A particle on a graph of five sites and seven bonds with one lead

A particle hops with amplitude −1 along the bonds 1–2, 1–3, 1–4, 2–3, 2–4, 3–4, 4–5, and along semi-infinite chains: one at site 1. The graph's sites have energies ε, and the chains' sites 0. Is the bottom of the spectrum, E₀, a bound state below the band edge −2?
  (a) ε = (0, 0, 1, 0, 0)
  (b) ε = (2, 2, 2, 0, 0)
  (c) ε = (3, 0, 1, 2, 2)
  (d) ε = (−1, 0, 0, 1, 0)

Bounds are rounded outwards (lower ones down, upper ones up). Percentages come from the rounded numbers as printed.

(a) No hopping is positive, so for any positive ψ, H minus the ratios Hψ/ψ is a sum of squares. The least ratio is therefore a lower bound, even if ψ is not normalizable. Let ψ change by a factor x with each step out along a chain, where the ratio is then −x − 1/x. With x = 2/5 and ψ = (11, 10, 8, 11, 4), Hψ on the graph is
  −10 − 8 − 11 − 22/5 = −167/5, −11 − 8 − 11 = −30, 8 − 11 − 10 − 11 = −24, −11 − 10 − 8 − 4 = −33, −11
The least ratio is −167/55 there and −29/10 outside, so E₀ ≥ −167/55 ≥ −3.0364.

For an upper bound, take x = 2/5 and ψ = (7, 6, 5, 7, 2). A chain at site i has the amplitudes ψᵢx, ψᵢx², …, which add ψᵢ²x²/(1 − x²) to the squared norm and −2ψᵢ²x/(1 − x²) to the energy. Over the chains Σψᵢ² = 49, so ⟨H⟩ = [−2(42 + 35 + 49 + 30 + 42 + 35 + 14) + 25 − 49·(20/21)]/[163 + 49·(4/21)] = −1547/517 ≤ −2.9922. As that is below −2, the particle binds.

Hence −3.0364 ≤ E₀ ≤ −2.9922, a gap of 4.5% of the trial state's binding energy (2.9922 − 2 = 0.9922). Numerically (uncertified) E₀ ≈ −2.9968, so the lower bound has 90% of the slack.

(b) With x = 5/7 and ψ = (15, 13, 13, 25, 12), Hψ is
  30 − 13 − 13 − 25 − 75/7 = −222/7, 26 − 15 − 13 − 25 = −27, 26 − 15 − 13 − 25 = −27, −15 − 13 − 13 − 12 = −53, −25
The least ratio is −53/25 there and −74/35 outside, so E₀ ≥ −2.12.

For an upper bound, take x = 3/4 and ψ = (5, 4, 4, 8, 4). Over the chains Σψᵢ² = 25, so ⟨H⟩ = [−2(20 + 20 + 40 + 16 + 32 + 32 + 32) + 50 + 32 + 32 − 25·(24/7)]/[137 + 25·(9/7)] = −1245/592 ≤ −2.1030. As that is below −2, the particle binds.

Hence −2.12 ≤ E₀ ≤ −2.1030, a gap of 17% of the trial state's binding energy (2.103 − 2 = 0.103). Numerically E₀ ≈ −2.1058, so the lower bound has 84% of the slack.

(c) With x = 1 and ψ = (12, 20, 15, 13, 4), Hψ is
  36 − 20 − 15 − 13 − 12 = −24, −12 − 15 − 13 = −40, 15 − 12 − 20 − 13 = −30, 26 − 12 − 20 − 15 − 4 = −25, 8 − 13 = −5
The least ratio is −2 there and −2 outside, so E₀ ≥ −2. So nothing binds below the band. Long waves on a chain approach −2, so E₀ = −2.

(d) With x = 1/3 and ψ = (10, 7, 7, 6, 2), Hψ is
  −10 − 7 − 7 − 6 − 10/3 = −100/3, −10 − 7 − 6 = −23, −10 − 7 − 6 = −23, 6 − 10 − 7 − 7 − 2 = −20, −6
The least ratio is −10/3 there and −10/3 outside, so E₀ ≥ −10/3 ≥ −3.3334.

For an upper bound, take x = 1/3 and ψ = (7, 5, 5, 4, 1). Over the chains Σψᵢ² = 49, so ⟨H⟩ = [−2(35 + 35 + 28 + 25 + 20 + 20 + 4) − 49 + 16 − 49·(3/4)]/[116 + 49·(1/8)] = −3230/977 ≤ −3.3060. As that is below −2, the particle binds.

Hence −3.3334 ≤ E₀ ≤ −3.3060, a gap of 2.1% of the trial state's binding energy (3.306 − 2 = 1.306). Numerically E₀ ≈ −3.3100, so the lower bound has 85% of the slack.